Closed-walk bounds for the Γ-matrix Kitaev model on the square-hexagon-dodecagon lattice with the short diagonals of its dodecagons, K = (1, 1, 1, 1)

Spins 3/2, each with five anticommuting Hermitian matrices Γ that square to 1, sit on the infinite square-hexagon-dodecagon lattice with the short diagonals of its dodecagons. Its 2D cell has twelve sites (A1 to A12), and A9(1,0) is A9 shifted by (1,0) cells. Each cell's 30 bonds form four symmetry classes:
class 1, K₁ = 1: A1–A9(1,0), A2–A12(1,0), A3–A11(1,−1), A4–A10(0,1), A5–A6(−1,1), A7–A8(0,−1) (making dimers)
class 2, K₂ = 1: A1–A2, A3–A6, A4–A8, A5–A11, A7–A10, A9–A12 (making dimers)
class 3, K₃ = 1: A1–A3, A2–A8, A4–A11, A5–A12, A6–A7, A9–A10 (making dimers)
class 4, K₄ = 1: A1–A6, A1–A8, A2–A3, A2–A4, A3–A7, A4–A5, A5–A9, A6–A10, A7–A9, A8–A11, A10–A12, A11–A12 (short diagonals, making hexagons)
A site uses a different Γ for each of its bonds in H = Σ K ΓᵢΓⱼ. Bound the ground-state energy per site, e, without assuming a flux sector.

Bounds are rounded outwards (lower ones down, upper ones up), and any percentage after “over” down. Gaps come from the printed bounds.

Kitaev's mapping turns H into free Majorana fermions with conserved bond signs uᵢⱼ = −uⱼᵢ = ±1. For the best signs, e = −⟨|ε|⟩/2, averaged over the eigenvalues ε of Mᵢⱼ = iKuᵢⱼ. Row sums show |ε| ≤ 5. The moments μₙ = ⟨εⁿ⟩ count closed walks, and odd loops cancel against their reverses. Let w₁, w₂, w₃ be the mean product of iu around these loops, from −1 (π flux) to 1:
w₁: A1–A2–A3–A6, six squares a cell
w₂: A1–A3–A2–A8, six squares a cell
w₃: A1–A2–A12(1,0)–A9(1,0), three squares a cell
With ΣK² = 5 at A1,
  μ₂ = 5
  μ₄ = 45 + 4w₁ + 4w₂ + 2w₃
  μ₆ = 479 + 90w₁ + 90w₂ + 48w₃ + 46v
where −1 ≤ v ≤ 1 averages the 46 further loops a cell that 6 steps can trace.

Cauchy–Schwarz gives e ≥ −√μ₂/2 ≥ −1.1181. An even polynomial that touches t = |ε| from above at 2 and 3 uses more:
  1116 + 583t² − 32t⁴ + t⁶ − 1500t = (t − 2)²(t − 3)²(31 + 10t + t²) ≥ 0.
Averaging gives 1500⟨|ε|⟩ ≤ 3070 − 38w₁ − 38w₂ − 16w₃ + 46v, which is at most 3208, at w₁ = −1, w₂ = −1, w₃ = −1 and v = 1. So e ≥ −401/375 > −1.0694.

For a trial sector, take u = 1 along each bond as listed, but −1 on A2–A12(1,0), A5–A6(−1,1), A7–A10, A1–A3, A8–A11 and A11–A12, repeated in every cell. Then w₁ = −1, w₂ = −1 and w₃ = −1, and this sector has μ₄ = 35 and μ₆ = 281. Hölder's inequality gives e ≤ −√(μ₂³/μ₄)/2 ≤ −0.9449, and polynomials under |ε| of degree 8 and 60 give −1.0103 and −1.0460. An uncertified band sum is −1.0461.

Any even polynomial above |ε| on [0, 5] bounds e from below once every loop is given its worst flux. A linear program picks one of each degree, and Sturm's theorem checks it. The last two columns describe the uncertified optimum, and like the gap they use the loop relations.
degree | loop types | e ≥ | with loop relations | relative gap to −1.0460 | touches at t | w₁, w₂, w₃
2 | 0 | −1.1181 | −1.1181 | 6.9% | 2.2 | –
4 | 3 | −1.0958 | −1.0958 | 4.8% | 2.1, 5.0 | −1, −1, −1
6 | 11 | −1.0670 | −1.0605 | 1.4% | 1.5, 3.0 | −1, −1, −1
8 | 55 | −1.0670 | −1.0558 | 0.94% | 1.4, 2.9, 5.0 | −1, −1, −1
10 | 288 | −1.0670 | −1.0498 | 0.36% | 1.2, 2.5, 3.2 | −0.99, −0.99, −0.99
The 5364 loop relations at degree 10 are among the linear inequalities that follow when two loops' signs fix that of a third.

The best lower bound is the table's entry for degree 10 with loop relations, from a separate polynomial that isn't printed. So −1.0498 ≤ e ≤ −1.0460. At degree 10 with the loop relations, w₁ ≥ −0.75 would force e ≥ −1.0458, so over 87% of those squares have π flux; and w₂ ≥ −0.62 would force e ≥ −1.0459, so over 81% of those squares have π flux; and w₃ ≥ −0.6 would force e ≥ −1.0459, so over 80% of those squares have π flux.